Rydberg blockade on a 16-site patch of the maple-leaf lattice, at detuning Δ = 1

16 atoms sit on a triangular grid of spacing 1 (dots are empty):
   .   .   .   1   .
 2   3   .   4   5
   6   7   8   9  10
11  12  13  14   .
  15   .  16   .   .
A radius of 1.9 blockades 48 pairs. No such pair may be doubly excited. In units of half the Rabi frequency, H = −Σ σˣᵢ − Δk on the allowed configurations, where k counts excited atoms and Δ = 1. Bound the lowest energy E₀.

Bounds, including those on Hψ/ψ, ⟨k⟩ and the cliques' levels, are rounded outwards (lower ones down, upper ones up). Widths come from the printed bounds.

Keeping the blockade only inside the cliques {1,4,5,9}, {2,3,6,7}, {8,13,14,16}, {10}, {11,12,15} enlarges the space, which can only lower the energy. Each clique is then a superatom whose drive grows as √size, with lowest level −(1 + √(1 + 4×4))/2 > −2.562, −(1 + √(1 + 4×3))/2 > −2.303 and −(1 + √(1 + 4×1))/2 > −1.619, so E₀ ≥ −3×2.562 − 2.303 − 1.619 = −11.608.

Off-diagonal elements are ≤ 0, so E₀ ≥ min Hψ/ψ for any ψ > 0 (Barta). The N(k) configurations with k excitations leave at most F(k) atoms free to be excited. Take ψ = 0.72ᵏ. Then Hψ/ψ (last column) is lowest for an excited set that leaves the most free:
k | N | such a set | its free atoms | F | −k/0.72 − k − 0.72F ≥
0 | 1 | {} | {1…16} | 16 | −11.52
1 | 16 | {1} | {2,3,6,7,8,10…16} | 12 | −11.03
2 | 72 | {1,10} | {2,3,6,7,8,11,12,13,15,16} | 10 | −11.98
3 | 105 | {1,10,16} | {2,3,6,7,11,15} | 6 | −11.49
4 | 51 | {1,10,15,16} | {2,3,7} | 3 | −11.72
5 | 6 | {1,2,8,10,15} | {} | 0 | −11.95
So this ψ gives E₀ ≥ −11.98. From above, ψ = 0.75ᵏ weights the rows by N×0.5625ᵏ ≈ 1, 9, 22.8, 18.7, 5.11, 0.338. The unrounded weights give ⟨k⟩ ≥ 2.332, so E₀ ≤ −(1 + 2/0.75)⟨k⟩ ≤ −8.55.

Now let ψ be any function of k. Barta gives E₀ ≥ −11.67 if every ratio r(k) = ψ(k+1)/ψ(k) has F(k)r(k) ≤ 11.67 − k − k/r(k−1). Rounding each down:
  r(0) = 11.67/16 → 0.7293
  r(1) = (11.67 − 1 − 1/0.7293)/12 → 0.7749
  r(2) = (11.67 − 2 − 2/0.7749)/10 → 0.7089
  r(3) = (11.67 − 3 − 3/0.7089)/6 → 0.7396
  r(4) = (11.67 − 4 − 4/0.7396)/3 → 0.7538
and finally 11.67 − 5 − 5/0.7538 ≈ 0.037 ≥ 0. This is a tridiagonal eigenproblem with squared off-diagonals (k+1)F(k) = 16, 24, 30, 24, 15. Rayleigh's upper bound replaces F(k) by its mean (k+1)N(k+1)/N(k), giving 16, 2²×72/16 ≈ 18.0, 3²×105/72 ≈ 13.1, 4²×51/105 ≈ 7.77, 5²×6/51 ≈ 2.94.

Barta's and Rayleigh's bounds, each optimized separately, with parameters counted after symmetry and widths relative to the 4.3424 that driving provably gains below −5:
  ψ(k), from the two tridiagonal eigenvalues (5 parameters): [−11.6662, −8.6716], 69%
  a factor per excited atom (16 parameters): [−10.8007, −9.2751], 35%
  × a function of k (20 parameters): [−10.3400, −9.2894], 24%
  × a factor per free atom (35 parameters): [−9.5084, −9.3387], 3.9%
  × pair factors at distance 2 in the blockade graph (80 parameters, 0.2 s): [−9.4040, −9.3413], 1.4%
  eigenvector (all 251 configurations): [−9.3425, −9.3424]

Elsewhere ψ(k) gives [−3.37, −3.03] at Δ = −4, [−8.86, −6.65] at Δ = 0, [−15.10, −11.82] at Δ = 2 and [−100.75, −100.14] at Δ = 20. For large Δ the ends approach −5Δ − 15/Δ and −5Δ − 2.94/Δ.